A two-dimensional donor with Rashba coupling, in a Zeeman field

In effective atomic units, H = ½p² + 1.5(σ_xp_y − σ_yp_x) − ½σ_z − 1/r, with Pauli matrices σ. Enclose E, the lowest level with J_z = L_z + σ_z/2 = −3/2, in the 2D continuum.

Bounds, including intermediate ones, are rounded outwards (lower ones down, upper ones up), and each ε up to which W ≥ 0 is proved is rounded down. Gaps and percentages come from the printed numbers.

Without the attraction, H₀ has the lowest band ½p² − √((1.5p_y)² + (1.5p_x)² + 0.5²). At its minimum the spin makes an angle with the field whose cosine is 2/9, and the energy is E₀ = −1.5²/2 − 0.5²/4.5 = −85/72.

Absorbing the coupling into a matrix gauge field costs at most (2.25 + 2.25)/2, so the diamagnetic inequality gives E ≥ −2 − 2.25 − 0.5 = −4.75. Giving 0.155p² to the attraction puts its lowest level in this sector, n = 3/2, at −(2/9)/0.31. Then the band of H₀ − 0.155p² starts at −1.5²/1.38 − 0.69·0.5²/4.5 ≥ −1.6688. Together, E ≥ −2.3857. From above, the trial function r e^(−λr) with n, m, spin = 3/2, −1, ↓ has ⟨H⟩ = 0.5λ² − (2/3)λ + 0.5, and λ = 0.67 gives E ≤ 0.2778.

To prove E ≥ ε, show that H − ε has no negative eigenvalue. For a share t of the kinetic energy, write H − ε = [t(p² + λ²)/2 − 1/r] + W. The bracket is diagonal in the Sturmians, which are Coulomb functions with the common exponent λ and ⟨1/r⟩ = 1. Its entries are tλn − 1, with n = radial nodes + |m| + ½, so only the first few are negative. If W ≥ 0, then W ≥ WP(PWP)⁻¹PW for any projector P (Aronszajn), and with P on a few Sturmians that leaves a finite matrix. For one function φ, with w = ⟨s, Wφ⟩ on each Sturmian s, the determinant changes sign, so that one negative eigenvalue is lifted, if ⟨φ, Wφ⟩ + Σw²/(tλn − 1) < 0. Sturmians left out of a table have w = 0.

Take t = 0.252, λ = 2 and ε = −2.05. Then the band of H₀ − 0.126p² starts at −1.5²/1.496 − 0.748·0.5²/4.5 ≥ −1.54557. That is at least ε + tλ²/2 = −1.546, so W ≥ 0. For the single Sturmian φ with n, m, spin = 3/2, −1, ↓,
  Wφ = [2.244/r + 0.05 + 1.5(σ_xp_y − σ_yp_x) − ½σ_z]φ.
The table has each operator's element between s and φ at λ = 1. By scaling, w is their sum with the weights 0.05/2 = 0.025, 1.5 and −0.5/2 = −0.25, plus 2.244 for s = φ.
s (n, m, spin) | overlap | σ_xp_y − σ_yp_x | σ_z | w | tλn − 1 | w²/(tλn − 1)
3/2, −1, ↓ | 3/2 | 0 | −3/2 | 2.6565 | −0.244 | −28.922
5/2, −1, ↓ | −√3/2 | 0 | √3/2 | −0.23816 | 0.26 | 0.21815
5/2, −2, ↑ | 0 | −√3 | 0 | −2.5981 | 0.26 | 25.962
The last column and ⟨φ, Wφ⟩ = 2.6565 add up to −0.085 < 0. That lifts the bracket's only negative entry, so E ≥ −2.05.

A mixture φ = Σ c·s does better, at t = 0.21, λ = 2 and ε = −1.926. Then the band of H₀ − 0.105p² starts at −1.5²/1.58 − 0.79·0.5²/4.5 ≥ −1.46794. That covers ε + tλ²/2 = −1.506. With ⟨X⟩ for ⟨s, Xφ⟩ at λ = 2,
  w = ⟨s, Wφ⟩ = 1.58·n·c − 0.074⟨1⟩ + 1.5⟨σ_xp_y − σ_yp_x⟩ − 0.5⟨σ_z⟩.
s (n, m, spin) | c | ⟨1⟩ | ⟨σ_xp_y − σ_yp_x⟩ | ⟨σ_z⟩ | w | tλn − 1 | w²/(tλn − 1)
3/2, −1, ↓ | 20 | 15.000 | −29.445 | −15.000 | 9.623 | −0.37 | −250.3
5/2, −1, ↓ | 0 | −6.5389 | 2.2361 | 6.5389 | 0.5686 | 0.05 | 6.466
5/2, −2, ↑ | 17 | 21.8090 | −36.7623 | 21.8090 | −0.5118 | 0.05 | 5.239
7/2, −1, ↓ | −3 | −5.2500 | 14.759 | 5.2500 | 3.312 | 0.47 | 23.34
7/2, −2, ↑ | −1 | −10.3873 | 0 | −10.3873 | 0.4323 | 0.47 | 0.40
9/2, −1, ↓ | 0 | 2.9047 | −1.2247 | −2.9047 | −0.5996 | 0.89 | 0.40
9/2, −2, ↑ | −1 | −1.384 | 8.216 | −1.384 | 6.008 | 0.89 | 40.56
11/2, −1, ↓ | 0 | 0 | −1.732 | 0 | −2.598 | 1.31 | 5.152
11/2, −2, ↑ | 0 | 1.1456 | 0 | 1.1456 | −0.6576 | 1.31 | 0.33
Here Σ cw = 167.4 and the last column sums to −168.4. Their total is negative, so E ≥ −1.926.

Now P takes all Sturmians with n ≤ N. The upper bound is Rayleigh–Ritz's in the same shells, with its own λ, and both are checked in interval arithmetic.
N | functions | λ | t | lower | upper | gap/binding | seconds, given λ
3/2 | 1 | 1.9 | 0.265 | −2.05 | 0.3 | 3.3 | 0.01
5/2 | 3 | 1.9 | 0.244 | −1.975 | −1.78 | 0.27 | 0.01
7/2 | 5 | 1.9 | 0.23 | −1.922 | −1.856 | 0.092 | 0.009
11/2 | 9 | 1.9 | 0.225 | −1.9018 | −1.8955 | 0.0088 | 0.01
15/2 | 13 | 1.9 | 0.224 | −1.89994 | −1.89946 | 6.7e-4 | 0.01
21/2 | 19 | 1.9 | 0.224 | −1.8997899 | −1.8997817 | 1.1e-5 | 0.01
29/2 | 27 | 1.9 | 0.22 | −1.899786608 | −1.899786571 | 5.1e-8 | 0.009
The binding energy obeys 0.719231015 ≤ E₀ − E ≤ 0.719231053, and relative gaps use its lower end. The earlier lower bounds fall short of the best upper one by 396% (diamagnetic inequality), 68% (shared kinetic energy), 21% (one-function projection) and 3.6% (mixture).

Perturbation theory from −2/9 adds 0.5 at first order, and −4.5 (|m| = 2) at second order. Its total, −4.22, is below the best lower bound by 323% of the binding energy.

At N = 21/2 and λ = 1.9, a small t leaves more Sturmians with tλn < 1, and a large t makes W ≥ 0 fail sooner:
t | 1/(tλ) | W ≥ 0 is proved up to ε = | lower
0.02 | 26.3 | −1.2386 | none found
0.06 | 8.77 | −1.3574 | −1.89996
0.1 | 5.26 | −1.4805 | −1.899823
0.224 | 2.35 | −1.8972 | −1.8997899
0.44 | 1.20 | −2.8343 | −2.835

The best Ritz function's moments (uncertified), with the first trial's in brackets, are ⟨1/r⟩ ≈ 0.938 (0.447), ⟨r⟩ ≈ 1.32 (2.99), ⟨σ_xp_y − σ_yp_x⟩ ≈ −1.83 (0) and ⟨σ_z⟩ ≈ 0.114 (−1.00). The weights of abs(m) = 1 and 2 are 0.4428 and 0.5572.

Varying the Zeeman field:
Zeeman field | E₀ | binding at least | at most
0 | −1.125 | 0.76621 | 0.76623
0.25 | −41/36 | 0.74446 | 0.74448
0.5 | −85/72 | 0.71923 | 0.71924
1 | −97/72 | 0.65809 | 0.65810
2 | −145/72 | 0.47715 | 0.47716

The sector's lowest level of H + gσ_z is concave in g, and its slope is the mean ⟨σ_z⟩. So the chords between lower bounds at ±g and E ≤ −1.899786571 enclose that mean.
g | lower at g | lower at −g | mean ≥ | ≤
0.1 | −1.890297116 | −1.913167216 | 0.094 | 0.134
0.01 | −1.898662460 | −1.900949673 | 0.1124 | 0.1164
0.002 | −1.899558665 | −1.900016108 | 0.11395 | 0.11477